Moment hierarchy for the spin-1/2 XY model on the octahedral lattice

Spins 1/2 with Pauli matrices X, Y, Z sit on the infinite octahedral lattice (corner-sharing octahedra, as the anions of a cubic perovskite). Its 3D cell has three sites (A1 to A3), and A2(−1,0,0) is A2 shifted by (−1,0,0) cells. Each cell's twelve bonds are equivalent, with J = 1: A1–A2, A1–A2(−1,0,0), A1–A2(0,0,1), A1–A2(−1,0,1), A1–A3, A1–A3(−1,0,0), A1–A3(0,1,0), A1–A3(−1,1,0), A2–A3, A2–A3(0,1,0), A2–A3(0,0,−1), A2–A3(0,1,−1).
H = Σ J (XᵢXⱼ + YᵢYⱼ) counts each bond once. Bound the ground-state energy per site, e.

Bounds and proved ranges are rounded outwards (lower ends down, upper ends up). Gaps and percentages come from the printed numbers.

Let t be the mean of ⟨XX + YY⟩ over the bonds. Then e = 4t. Averaged over spin rotations about z, a bond has ⟨XX⟩ = ⟨YY⟩ = t/2. Squares give a first bound. Products are symmetrized, so that anticommuting strings cancel, and a string outside H is bounded by ±1.
Call A1 site 0 and A2, A3, A2(−1,0,0), A2(0,0,1), A3(−1,0,0), A3(0,1,0), A2(−1,0,1), A3(−1,1,0) sites 1 to 8, with T₁ = X₀X₁+X₀X₂+X₀X₃+X₀X₄+X₀X₅+X₀X₆+X₀X₇+X₀X₈+Y₀Y₁+Y₀Y₂+Y₀Y₃+Y₀Y₄+Y₀Y₅+Y₀Y₆+Y₀Y₇+Y₀Y₈. For V = 9.6 + T₁,
  0 ≤ V² = 92.16 + 19.2 T₁ + T₁².
On average T₁ = 8t and T₁² ≤ 112 + 16t, so 169.6 t ≥ −204.16.
Multiplying by 0.02358 gives e ≥ −4.8141 + R, with the remainder R = 0.00084 t (rounded away from zero). Since t ≥ −2, R ≥ −0.00168. So e ≥ −4.8158.

Any state bounds e from above. These repeat a unit along the given cell vectors, perhaps with commuting or disjoint gates on top, so that interval arithmetic can evaluate them on the infinite lattice.
optimized unit | repeated by | e ≤
three unentangled spins | (1,0,0) (0,1,0) (0,0,1) | −2 + 10⁻⁶
three spins with 12 commuting gates exp(−iθSᶻSᶻ), one a bond, in local axes | (1,0,0) (0,1,0) (0,0,1) | −2.0814
one 12-site cluster | (1,1,0) (1,0,−2) (1,−1,0) | −2.0488
one 12-site cluster joined by three 4-site gates | (1,1,0) (1,0,−2) (1,−1,0) | −2.0741

The matrix ⟨P†Q⟩ over any list of operators is positive semidefinite in every state. A ground state averaged over symmetries keeps its energy, so entries can be equated under translations and 48 point operations, and many vanish or coincide by spin symmetries and time reversal. Optimizing over the remaining entries, or moments, is a semidefinite program, whose dual certificate is verified in interval arithmetic. The list is centred on A1, with 1 included, and reach is the sum of an operator's sites' distances from the centre, in bonds. For example, with A1, A2, A3, A2(−1,0,0) as sites 0 to 3, the matrix's real part includes
P \ Q | X₀ | X₁ | X₂ | iZ₀Y₂ | iZ₀Y₃
X₀ | 1 | (1/2)t | (1/2)t | (1/2)t | (1/2)t
X₁ | (1/2)t | 1 | (1/2)t | 0 | 0
X₂ | (1/2)t | (1/2)t | 1 | −⟨Z₀Z₂⟩ | 0
iZ₀Y₂ | (1/2)t | 0 | −⟨Z₀Z₂⟩ | 1 | ⟨Y₂Y₃⟩
iZ₀Y₃ | (1/2)t | 0 | 0 | ⟨Y₂Y₃⟩ | 1

rung | operators added (how many) | moments | e ≥ | relative gap to −2.0814 | seconds
1 | X, Y, Z to reach 1 (27); H's own bond strings to reach 1 (16) | 10 | −3.1232 | 50% | <0.1
2 | X, Y, Z to reach 3 (321); H's own bond strings to reach 3 (112) | 212 | −2.6667 | 28% | 0.2
3 | other Pauli strings on bonds to reach 2 (112) | 283 | −2.3801 | 14% | 0.4
4 | products of spins two steps apart to reach 2 (450) | 981 | −2.3365 | 12% | 2
5 | three-spin products to reach 2 (756) | 2087 | −2.2850 | 9.8% | 10
Three-spin products live on connected triples.

Starting from rung 4's −2.3365, each group of operators is either dropped or extended by one shell, and the extensions' gains were used to choose rung 5:
operators | e ≥ if dropped | next reach (how many) | moments | e ≥ if extended
X, Y, Z | −2.3790 | 4 (699) | 1083 | −2.3203
H's own bond strings | −2.4212 | 4 (192) | 1288 | −2.3365
other Pauli strings on bonds | −2.4247 | 3 (392) | 1717 | −2.3239
products of spins two steps apart | −2.3801 | not run | – | –
three-spin products | absent | 2 (756) | 2087 | −2.2850
Dropping other Pauli strings on bonds costs most, 0.0882 or 35% of that rung's gap. Of the extensions that were run, that of three-spin products gains most, 0.0515 or 20% of that rung's gap.

Rung 5 raises the −4.8158 worked out above to −2.2850, with a separate certificate that isn't printed. So −2.2850 ≤ e ≤ −2.0814, which is 0.0814 to 0.2850 below the unentangled state's −2. Diagonalizing 12 sites with periods (1,1,1) (1,1,−1) (1,−1,1) gives an uncertified −2.2106. Minimizing and maximizing a mean under rung 4 and e ≤ −2.0814 bounds it too.
symmetry-averaged mean | rung 5, uncertified | proved range
XX on A1–A1(1,0,0) (2 steps) | 0.438 | 0.210 to 0.650
XX on A1–A1(0,1,0) (2 steps) | 0.152 | −0.135 to 0.558
XX on A1–A1(0,1,1) (3 steps) | −0.150 | −0.695 to 0.653
XX on A1–A2(1,0,0) (3 steps) | −0.234 | −0.341 to 0.012
XX on A1–A1(2,0,0) (4 steps) | 0.489 | −0.498 to 0.844